The anatomy of a DQG certificate for HSOH⁺, (7e, 6o)

The model geometry is planar Cs, with these bond lengths in Å: S–O 1.58; O–H1 0.98; S–H2 1.37. Angles: H1–O–S 113°, H2–S–O 95°. Dihedral: H1–O–S–H2 180°. H is the Coulomb Hamiltonian of 7 electrons in the 6 natural orbitals of a ²A″ CASSCF/cc-pVDZ solution, with 9 inner orbitals (8 a′, 1 a″) kept full. This finite model is defined by its integrals in double precision, and its lower bounds say nothing about the continuum.

Orbitals (Cs labels; main atomic weights):
1 (a″): π(S–O); O 2p 74%, S 3p 25%
2 (a′): σ(S–H2); S 3p 55%, H2 1s 38%
3 (a′): σ(S–O); O 2p 62%, S 3p 33%
4 (a″): π*(S–O); S 3p 75%, O 2p 25%
5 (a′): σ*(S–O); S 3p 52%, O 2p 27%
6 (a′): σ*(S–H2); H2 1s 55%, S 3p 33%

The determinant Φ with occupations |222100⟩ and unpaired spins up lies at −473.2000 hartree. E is H's lowest doublet eigenvalue, in millihartree (mEh) from there, and −E will be called the correlation energy. Which spin and symmetry blocks of the D, Q and G conditions carry the lower bound, and which squares hold its slack?

Energy bounds are rounded outwards (lower ones down, upper ones up). The gaps and percentages that follow come from the printed numbers, except the channels' shares in Φ and Ψ, which are rounded to add up to 100%.

⟨H⟩ is linear in the one- and two-electron density matrices (the moments), so its minimum under conditions that every state obeys is a lower bound, here certified in interval arithmetic. The minimizing moments are called the optimum. With annihilators a, occupations n = a†a and their total N, ⟨B†B⟩ ≥ 0 for any linear combination B of monomials aa (D), a†a† (Q) or a†a (G). For aaa (T1) or a†aa (T2), the three-electron terms cancel in ⟨B†B + BB†⟩ ≥ 0. T2′ is ⟨B†B + CC†⟩ ≥ 0, where C is of type a†aa and B adds single annihilators to it. The moments are averaged over the doublet (Φ's and Ψ's below, too), and obey the sum rules ⟨S²⟩ = 3/4 and ⟨X(N − 7)⟩ = 0 for X = 1 or a†a. So the 7 electrons form 15/2 singlet and 27/2 triplet pairs, and the 5 holes 4 and 6. The singlet operators are P(p,q) = (a_p↑a_q↓ + a_q↑a_p↓)/√2, P(p,p) = a_p↑a_p↓ and C(p,q) = (a†_p↑a_q↑ + a†_p↓a_q↓)/√2, and the triplets are represented by R(p,q) = a_p↑a_q↑ and M(p,q) = a†_p↑a_q↓. Each condition thus splits into a singlet and a triplet channel, which are matrices with a row for each operator.

Full CI (102 ²A″ functions) gives a state Ψ with the leading weights |222100⟩ 0.961, |121210⟩ 0.015, |202102⟩ 0.011, |220120⟩ 0.010, |212101⟩ 0.0010, |022120⟩ 0.00039 and occupations 1.983, 1.976, 1.963, 1.016, 0.038, 0.025. Ψ proves E ≤ −57.415 and is numerically exact, so a lower bound's gap to that is its own slack. DQG gives E ≥ −62.14 in 0.2 s, a gap of 4.725 mEh, or 8.2% of the correlation energy.

The multipliers found write H − L = Σ w B†B, with L the bound and w ≥ 0 in mEh, up to the sum rules and the spin average. So in Φ the squares add up to −L = 62.14 mEh. These are the largest, with the leading terms of each normalized B (all such details are uncertified).
block | terms of B that annihilate Φ | its other terms | w | ⟨B†B⟩ in Φ | product
G singlet A′ | 0.71 C(3,5) − 0.34 C(6,6) + 0.29 C(5,5) + … | −0.32 C(2,2) + 0.26 C(3,3) − 0.13 C(4,1) + 0.12 C(1,1) − 0.10 C(4,4) + … | 1436 | 0.018 | 25.8
G triplet A′ | 0.91 M(2,6) − 0.23 M(2,2) − 0.21 M(6,6) + … | −0.10 M(6,2) + 0.04 M(4,4) + 0.02 M(4,1) − 0.02 M(5,3) + … | 1000 | 0.012 | 12.0
G singlet A′ | 0.49 C(2,6) + 0.46 C(3,5) + 0.42 C(6,6) + … | 0.39 C(2,2) − 0.20 C(4,4) − 0.16 C(3,3) − 0.13 C(1,1) − 0.11 C(4,1) + … | 467 | 0.015 | 7.01
G triplet A′ | 0.59 M(5,5) + 0.57 M(3,5) + 0.51 M(3,3) + … | −0.06 M(5,3) + 0.02 M(4,1) + … | 751 | 0.0036 | 2.70
That is 76% of the sum.

In Ψ they add up to the gap, and the bound would be exact if every B annihilated Ψ. These are the largest there.
block | terms of B that annihilate Φ | its other terms | w | ⟨B†B⟩ in Ψ | product
G singlet A′ | 0.71 C(3,5) − 0.34 C(6,6) + 0.29 C(5,5) + … | −0.32 C(2,2) + 0.26 C(3,3) − 0.13 C(4,1) + 0.12 C(1,1) − 0.10 C(4,4) + … | 1436 | 0.00058 | 0.833
G triplet A′ | 0.91 M(2,6) − 0.23 M(2,2) − 0.21 M(6,6) + … | −0.10 M(6,2) + 0.04 M(4,4) + 0.02 M(4,1) − 0.02 M(5,3) + … | 1000 | 0.00045 | 0.450
G triplet A′ | 0.59 M(5,5) + 0.57 M(3,5) + 0.51 M(3,3) + … | −0.06 M(5,3) + 0.02 M(4,1) + … | 751 | 0.00047 | 0.353
G singlet A′ | 0.62 C(2,5) − 0.41 C(5,6) + 0.37 C(3,6) + … | −0.12 C(3,3) + 0.06 C(2,2) + 0.06 C(4,4) + 0.03 C(1,1) + 0.03 C(5,2) + … | 67.3 | 0.0047 | 0.316
That is 41% of the sum.

Each channel's share of those two sums, over all its squares before rounding, and the bound without it:
channel | rows | in Φ | in Ψ | E ≥ without it | factor on the gap
D singlet | 21 | 6% | 9% | −64.00 | ×1.39
D triplet | 15 | < 1% | < 1% | −62.14 | ×1.00
Q singlet | 21 | 8% | 15% | −79.6 | ×4.70
Q triplet | 15 | 1% | 4% | −62.62 | ×1.10
G singlet | 36 | 56% | 45% | −167.4 | ×23.3
G triplet | 36 | 29% | 27% | −68.52 | ×2.35

Without the G singlet, the optimum violates G, for example on orbitals 1 [π(S–O)], 3 [σ(S–O)], 4 [π*(S–O)] and 5 [σ*(S–O)]. Take B₁ = a†₅↓a₃↓, B₂ = a†₄↑a₁↑ and B₃ = a†₃↑a₅↑.
rounded mean of | Ψ | optimum
B₁†B₁ = n₃↓(1−n₅↓) = n₃↓ − n₃↓n₅↓ | 0.981 | 0.943
B₂†B₂ = n₁↑(1−n₄↑) = n₁↑ − n₁↑n₄↑ | 0.492 | 0.441
B₃†B₃ = (1−n₃↑)n₅↑ = n₅↑ − n₃↑n₅↑ | 0.018 | 0.052
B₁†B₂ = a†₃↓a₅↓a†₄↑a₁↑ = −a†₃↓a†₄↑a₅↓a₁↑ | −0.004 | 0.002
B₁†B₃ = a†₃↓a₅↓a†₃↑a₅↑ = a†₃↑a†₃↓a₅↓a₅↑ | −0.100 | −0.216
B₂†B₃ = a†₁↑a₄↑a†₃↑a₅↑ = a†₁↑a†₃↑a₅↑a₄↑ | 0.039 | 0.149
For B = B₁ − B₂ + 3B₃, the last column gives ⟨B†B⟩ = 0.943 + 0.441 + 9×0.052 − 2×0.002 − 6×0.216 − 6×0.149 = −0.342, against 0.809 in Ψ.

Without the Q singlet, the optimum violates Q, for example on orbitals 1 [π(S–O)] and 4 [π*(S–O)]. Take B₁ = a†₄↑a†₄↓ and B₂ = a†₁↑a†₁↓.
rounded mean of | Ψ | optimum
B₁†B₁ = (1−n₄↑)(1−n₄↓) = 1 − n₄↑ − n₄↓ + n₄↑n₄↓ | 0.000 | −0.005
B₂†B₂ = (1−n₁↑)(1−n₁↓) = 1 − n₁↑ − n₁↓ + n₁↑n₁↓ | 0.000 | −0.008
B₁†B₂ = a₄↓a₄↑a†₁↑a†₁↓ = a†₁↑a†₁↓a₄↓a₄↑ | 0.000 | −0.119
The last column's −0.008 for B₂ is already impossible, and the cross term makes it worse. For B = B₁ + B₂, ⟨B†B⟩ = −0.005 − 0.008 − 2×0.119 = −0.251, against 0.000 in Ψ.

Without the G triplet, the optimum violates G, for example on orbitals 3 [σ(S–O)] and 5 [σ*(S–O)]. Take B₁ = a†₃↑a₃↓ and B₂ = a†₅↑a₅↓.
rounded mean of | Ψ | optimum
B₁†B₁ = (1−n₃↑)n₃↓ = n₃↓ − n₃↑n₃↓ | 0.008 | 0.003
B₂†B₂ = (1−n₅↑)n₅↓ = n₅↓ − n₅↑n₅↓ | 0.008 | 0.000
B₁†B₂ = a†₃↓a₃↑a†₅↑a₅↓ = a†₃↓a†₅↑a₅↓a₃↑ | −0.007 | −0.013
In the last column B₂ has a mean square of about zero, which by Cauchy–Schwarz leaves no room for such a cross term. For B = B₁ + B₂, ⟨B†B⟩ = 0.003 + 0.000 − 2×0.013 = −0.023, against 0.002 in Ψ.

Without the D singlet, the optimum violates D, for example on orbitals 4 [π*(S–O)] and 6 [σ*(S–H2)]. Take B₁ = a₄↓a₄↑ and B₂ = a₆↓a₆↑.
rounded mean of | Ψ | optimum
B₁†B₁ = n₄↑n₄↓ | 0.016 | 0.021
B₂†B₂ = n₆↑n₆↓ | 0.011 | 0.014
B₁†B₂ = a†₄↑a†₄↓a₆↓a₆↑ | 0.000 | −0.034
In the last column the cross term's size exceeds the Cauchy–Schwarz limit √(0.021×0.014) = 0.017. For B = B₁ + B₂, ⟨B†B⟩ = 0.021 + 0.014 − 2×0.034 = −0.033, against 0.027 in Ψ.

Without the Q triplet, the optimum violates Q, for example on orbitals 3 [σ(S–O)] and 5 [σ*(S–O)]. For B = a†₃↑a†₅↑, B†B = (1−n₃↑)(1−n₅↑) = 1 − n₃↑ − n₅↑ + n₃↑n₅↑ has the mean 0.0004 in Ψ, but −0.0016 in that optimum.

Dropping a single symmetry block of G gives these lower bounds, and factors on the gap.
symmetry | rows | singlet | triplet
A′ | 20 | −164.6 (×22.7) | −68.52 (×2.35)
A″ | 16 | −62.70 (×1.12) | −62.37 (×1.05)

Adding three-index channels to DQG, one at a time:
added | rows | E ≥ | gap closed | seconds
T1 doublet | 70 | −58.819 | 70% | 0.3
T1 quartet | 20 | −61.65 | 10% | 0.2
T2′ doublet | 222 | −57.632 | 95% | 0.8
T2′ quartet | 90 | −59.335 | 59% | 0.3
all four | 402 | −57.632 | 95% | 1.1